The best order of 7 unequal parallel dipoles in a linear harmonic trap

7 classical particles move on the x axis: 2 of kind A (moment q = 2, trap energy x²), 2 of kind B (moment q = 3, trap energy 1.5x²) and 3 of kind C (moment q = 6, trap energy 3x²). A pair at distance r adds qq′/r³. Find the order in the ground state, and enclose its energy E₀.

Bounds, including the cost of other orders, are rounded outwards (lower ones down, upper ones up), and the closest rival's energy down and its slack up. Percentages come from the printed bounds.

Clusters first. Write each trap energy as kx²/2. The k total 28, so Lagrange's identity bounds the trap energy below by Σ_pairs kk′r²/56, and each pair can be minimized alone.
pair | number | energy | best r | minimum
AA | 1 | (1/14)r² + 4/r³ | 2.426 | 0.7005
AB | 4 | (3/28)r² + 6/r³ | 2.426 | 1.0508
AC | 6 | (3/14)r² + 12/r³ | 2.426 | 2.1016
BB | 1 | (9/56)r² + 9/r³ | 2.426 | 1.5762
BC | 6 | (9/28)r² + 18/r³ | 2.426 | 3.1524
CC | 3 | (9/14)r² + 36/r³ | 2.426 | 6.3049
So E₀ ≥ 56.91. The sum of a triple's three such pair energies has the minimum (certified as below) ABA 3.552 (×2), ACA 5.758 (×3), ABB 4.744 (×2), ACB 7.543 (×12), ACC 12.783 (×6), BCB 9.675 (×3), BCC 15.907 (×6), CCC 24.975 (×1). Each pair lies in 5 triples, and dividing the total by 5 gives E₀ ≥ 70.10. The 35 clusters of 4, divided by 10, give 82.98. The 21 clusters of 5, divided by 10, give 95.52.

In a fixed order each pair energy is convex in x′ − x, so it lies above its tangent at trial positions, a constant force 3qq′/r⁴. The particles then decouple. With G the net force on one from the others, minimizing kx²/2 − Gx gives E ≥ E_trial − Σ (kx − G)²/(2k) for that whole order. Take ABCCCBA at −4.11, −2.86, −1.47, 0, 1.47, 2.86, 4.11. For each later particle, a row gives the distance, the pair energy and the force on that particle.
A₁ | 1.25, 3.072, 7.373 | 2.64, 0.652, 0.741 | 4.11, 0.173, 0.126 | 5.58, 0.069, 0.037 | 6.97, 0.018, 0.008 | 8.22, 0.007, 0.003
B₂ | 1.39, 6.702, 14.466 | 2.86, 0.769, 0.807 | 4.33, 0.222, 0.154 | 5.72, 0.048, 0.025 | 6.97, 0.018, 0.008
C₃ | 1.47, 11.333, 23.129 | 2.94, 1.417, 1.446 | 4.33, 0.222, 0.154 | 5.58, 0.069, 0.037
C₄ | 1.47, 11.333, 23.129 | 2.86, 0.769, 0.807 | 4.11, 0.173, 0.126
C₅ | 1.39, 6.702, 14.466 | 2.64, 0.652, 0.741
B₆ | 1.25, 3.072, 7.373
particle | G | kx | slack
A₁ | −8.288 | −8.22 | 0.0012
B₂ | −8.087 | −8.58 | 0.041
C₃ | −9.559 | −8.82 | 0.046
C₄ | 0 | 0 | 0
C₅ | 9.559 | 8.82 | 0.046
B₆ | 8.087 | 8.58 | 0.041
A₇ | 8.288 | 8.22 | 0.0012
The rows' pair energies sum to 3.991 + 7.759 + 13.041 + 12.275 + 7.354 + 3.072, and the trap adds 71.288. The minimum for ABCCCBA is therefore in [118.60, 118.79].

trial for ABCCCBA | lower | upper | gap/E₀
equal spacing 1.4 from −4.2, matched to the equilibrium | 105 | 120 | 13%
equilibrium rounded to 0.1 | 115.8 | 119.0 | 2.7%
equilibrium rounded to 0.01 | 118.60 | 118.79 | 0.16%
equilibrium rounded to 0.001 | 118.7743 | 118.7757 | 0.0012%
Measured from the final upper bound, the cluster bounds leave 52%, 41%, 30% and 20%.

The closest rival, AACCCBB, taken at −4.18, −3.04, −1.74, −0.25, 1.21, 2.55, 3.83, has the unbalanced forces 0.033, −0.151, 0.507, −0.686, 0.194, 0.105, −0.022, so it can't go below its energy less its slack, 120.232 − 0.072 = 120.16. Certifying all 108 orders (up to reflection) at their equilibria, in interval arithmetic, took 0.3 s. The table has the lowest 14 and the highest two.
rank | order | spacings | E, at least
1 | ABCCCBA | 1.25, 1.38, 1.47, 1.47, 1.38, 1.25 | 118.7756
2 | AACCCBB | 1.14, 1.30, 1.48, 1.46, 1.34, 1.28 | 120.23
3 | ABCCCAB | 1.25, 1.38, 1.47, 1.47, 1.26, 1.17 | 120.39
4 | ABBCCCA | 1.23, 1.16, 1.28, 1.46, 1.53, 1.50 | 121.24
5 | AABCCCB | 1.12, 1.09, 1.30, 1.46, 1.51, 1.52 | 121.42
6 | ABCCBCA | 1.25, 1.38, 1.46, 1.25, 1.29, 1.48 | 122.00
7 | BACCCAB | 1.16, 1.26, 1.47, 1.47, 1.26, 1.16 | 122.00
8 | ABACCCB | 1.23, 1.05, 1.19, 1.45, 1.50, 1.52 | 122.41
9 | ABCBCCA | 1.25, 1.37, 1.25, 1.24, 1.52, 1.49 | 122.71
10 | AACCBCB | 1.14, 1.30, 1.47, 1.24, 1.27, 1.51 | 122.94
11 | ACCCBAB | 1.49, 1.53, 1.45, 1.27, 1.05, 1.14 | 123.11
12 | AACBCCB | 1.13, 1.29, 1.25, 1.24, 1.50, 1.52 | 123.23
13 | ACBCCAB | 1.48, 1.29, 1.25, 1.46, 1.25, 1.16 | 123.63
14 | ABCCACB | 1.25, 1.37, 1.46, 1.14, 1.17, 1.51 | 123.63
107 | CBBAACC | 1.31, 1.04, 0.92, 0.84, 1.10, 1.56 | 144.55
108 | CBAABCC | 1.30, 0.94, 0.84, 0.92, 1.20, 1.56 | 144.58
The first equilibrium's energy is at most 118.7757. So 118.7756 ≤ E₀ ≤ 118.7757, and the ground state is ABCCCBA. Any inequivalent order costs at least 1.4 more, about 1.2% of E₀.